Two proposed lower bounds for masses 9, 1 and ∞ and charges −1, −2 and 12

In the 3D continuum (ħ = 1), three particles with masses 9, 1 and ∞ and charges −1, −2 and 12 have
H = p₁²/18 + p₂²/2 + 2/r₁₂ − 12/r₁₃ − 24/r₂₃.
E is the bottom of the spectrum, with particle 3 fixed.
Test these claims.
(a) In exp(−108r₁₃ − 24r₂₃), H has a mean of −890.885 and a variance of 1722. Free particles have energy 0, so by Temple's inequality E ≥ −890.885 − 1722/890.885.
(b) Particle 1 has at least −648, and screens particle 2's attraction from 24 to 22, so E ≥ −648 − 1·22²/2.

Final and intermediate bounds are rounded outwards (lower ones down, upper ones up) unless marked otherwise, with their coefficients rounded in the safe direction and a claim's variance up. The gap comes from the printed bounds.

1. A trial state. Any state's mean energy bounds E from above. Put r₁₂ = x + y, r₁₃ = x + z, r₂₃ = y + z, with volume r₁₂r₁₃r₂₃ dx dy dz. For the weight exp(−αx − βy − γz), let Π = αβγ. In units of 1/Π³, the overlap (the integral of 1) is 2(α + β + γ)(αβ + αγ + βγ) − 4Π, and the integral of 1/r₁₂ is 2α²β² + (α + β + γ)Π. By parts, ψ = e^(−F) has ⟨p²⟩ = ⟨∇²F⟩/2. Take ψ = exp(−5r₁₃/2 − r₂₃/2).
ψ² has (α, β, γ) = (5, 1, 6), Π = 30 and overlap 2·12·41 − 4·30 = 864. 1/r₁₂ gives 2·5² + 360 = 410, 1/r₁₃ gives 2·30² + 360 = 2160 and 1/r₂₃ gives 2·6² + 360 = 432.
Then p₁² gives (5/2)·2160 = 5400 and p₂² gives (1/2)·432 = 216. The kinetic energy is (1/18)·5400 + (1/2)·216 = 408 and the net attraction is −2·410 + 12·2160 + 24·432 = 35468.
Multiplying the exponents by λ gives ⟨H⟩ ≤ 0.472223λ² − 41.0509λ. At λ ≈ 43.47, E ≤ −41.0509²/(4·0.472223) ≤ −892.15.

2. A bound that holds. Without 2/r₁₂ the ground state is exp(−108r₁₃ − 24r₂₃), at −648 − 288 = −936, and the next level is 216 higher. The bare ground state has ⟨r₁₂⟩ = 3/216 + 3/48 − (3·108² + 7·108·24 + 3·24²)/(2·132³) ≤ 0.06447, so by Cauchy–Schwarz 2/r₁₂ is at least 2/0.06447 times its projector. That lifts this one state and leaves the next level where it is.
E ≥ −936 + min(2/0.06447, 216) ≥ −904.98.

3. The claims.
(a) comes to about −892.82, which the bounds here don't decide. The argument fails. Temple needs the rest of the spectrum to lie above 0, but a continuum already starts at −648.
(b) comes to −890, and is false: the trial state lies at least 2.15 below it. By Newton's theorem 2/r₂₃ is the most that a spherical cloud can repel, so this is an upper bound.

Result: −904.98 ≤ E ≤ −892.15. The gap is 1.4% of the trial state's total binding, 892.15.